Is Seidl's plan optimal for two particles with a Lorentzian repulsion?

On a continuous line, the unit cells from x = 0 to 5 have constant densities ρ = A 0.2, B 0.35, C 0.9, D 0.35, E 0.2. Pairs at distance d repel with w = 16/(d² + 16). V is the least mean repulsion of any plan, a joint distribution of the 2 positions with density ρ.

Bounds on V are rounded outwards (lower ones down, upper ones up) after allowing for numerical error, which can lower even a round value, and percentages come from the printed numbers. Numbers after “at least” are rounded down, and those after “within” up, as is the constant κ.

With ∫xρ = 5 and ∫x²ρ ≈ 14.97, the mean d² of a pair is at most 2(14.97 − 25/2) = 4.94, which would need a fixed centre of mass. As w is falling and convex in d², V ≥ 0.764.

The running totals of ρ are 0.2, 0.55, 1.45, 1.8, 2. Seidl's plan puts particles where they reach t and t + 1, for t uniform in (0, 1), moving linearly through
t | positions | repulsion, at the unrounded positions
0 | 0, 2.5 | 0.719
0.2 | 1, 2.72 | 0.844
0.45 | 1.71, 3 | 0.906
0.55 | 2, 3.29 | 0.906
0.8 | 2.28, 4 | 0.844
1 | 2.5, 5 | 0.719
Integrating over t gives V ≤ 0.841267. The plan would be optimal if w were convex in d, but w is concave below d ≈ 2.31. The tangent at d = 4 stays under w down to 0, and using it on that stretch makes w convex and gives V ≥ 0.784374. The two differ because neighbours come within 1.29.

A plan on cell centres becomes a continuous one, with the same distances, when all particles slide together across their cells. This one gives V ≤ 0.826:
probability | cells | d | repulsion, rounded
0.2 | AD | 3 | 0.640
0.15 | BD | 2 | 0.800
0.2 | BE | 3 | 0.640
0.45 | CC | 0 | 1.000

For a lower bound, take any plan and round each coordinate up or down at random, independently and without bias, to a mesh of spacing h. That adds a variance of h²/6 on average, so if w″ ≤ κ the repulsion rises by at most κh²/6 for each pair. Here w″ peaks at d² = 16, and κ = 0.0313 suffices. Whatever the plan, each cell's weight goes equally to its ends, giving node occupations m. So for any potential u on the nodes, the rounded plan costs at least the mesh bound, Σmu + min(repulsion − Σu), minimized over all their configurations. For h = 1, with an optimal u rounded:
x = 0, 1, 2, 3, 4, 5: m = 0.1, 0.275, 0.625, 0.625, 0.275, 0.1; u = 0.059, 0.219, 0.36, 0.301, 0.141, 0
Rounded down, Σmu is 0.5180 and the minimum is 0.28, with particles at 0 and 3.

Finer meshes, with upper bounds from sliding plans across cells of side h (the best of which stands for V in gap/V), give
h | nodes | mesh bound | κh²/6, rounded up | V ≥ | V ≤ | gap/V | time
1 | 6 | 0.798 | 0.006 | 0.792 | 0.826 | 4.2% | <0.01 s
1/2 | 11 | 0.8117 | 0.0014 | 0.8103 | 0.8188 | 1.0% | <0.01 s
1/4 | 21 | 0.81494 | 0.00033 | 0.81461 | 0.81684 | 0.27% | <0.01 s
1/8 | 41 | 0.81584 | 0.00009 | 0.81575 | 0.81629 | 0.066% | 0.01 s
1/16 | 81 | 0.816047 | 0.000021 | 0.816026 | 0.816165 | 0.017% | 0.03 s
1/32 | 161 | 0.816103 | 0.000006 | 0.816097 | 0.816130 | 0.0040% | 0.07 s

In the finest mesh plan, particles come as close as 0.031, and the centre of mass has variance 0.13, against 0.46 in Seidl's. A particle's mean distance to its nearest neighbour, by its cell, is (uncertified)
cell | A | B | C | D | E
Seidl's plan | 2.11 | 1.44 | 1.77 | 1.44 | 2.11
mesh plan | 2.94 | 2.60 | 0.50 | 2.60 | 2.94

The best of these bounds are 0.816097 ≤ V ≤ 0.816130, so Seidl's plan is too high by at least 3.0%. Changing the range in w = s/(d² + s), and taking the better of the mesh h = 1/16 and the bounds from Seidl's plan:
s | V ≥ | V ≤ | Seidl's plan | which is
1 | 0.2671 | 0.2672 | 0.2672 | optimal, as the tangent at d = 1 leaves w unchanged at all its distances
6.25 | 0.6689 | 0.6692 | 0.6805 | too high by at least 1.6%
42.25 | 0.9097 | 0.9099 | 0.9323 | too high by at least 2.4%
144 | 0.9685 | 0.9687 | 0.9790 | too high by at least 1.0%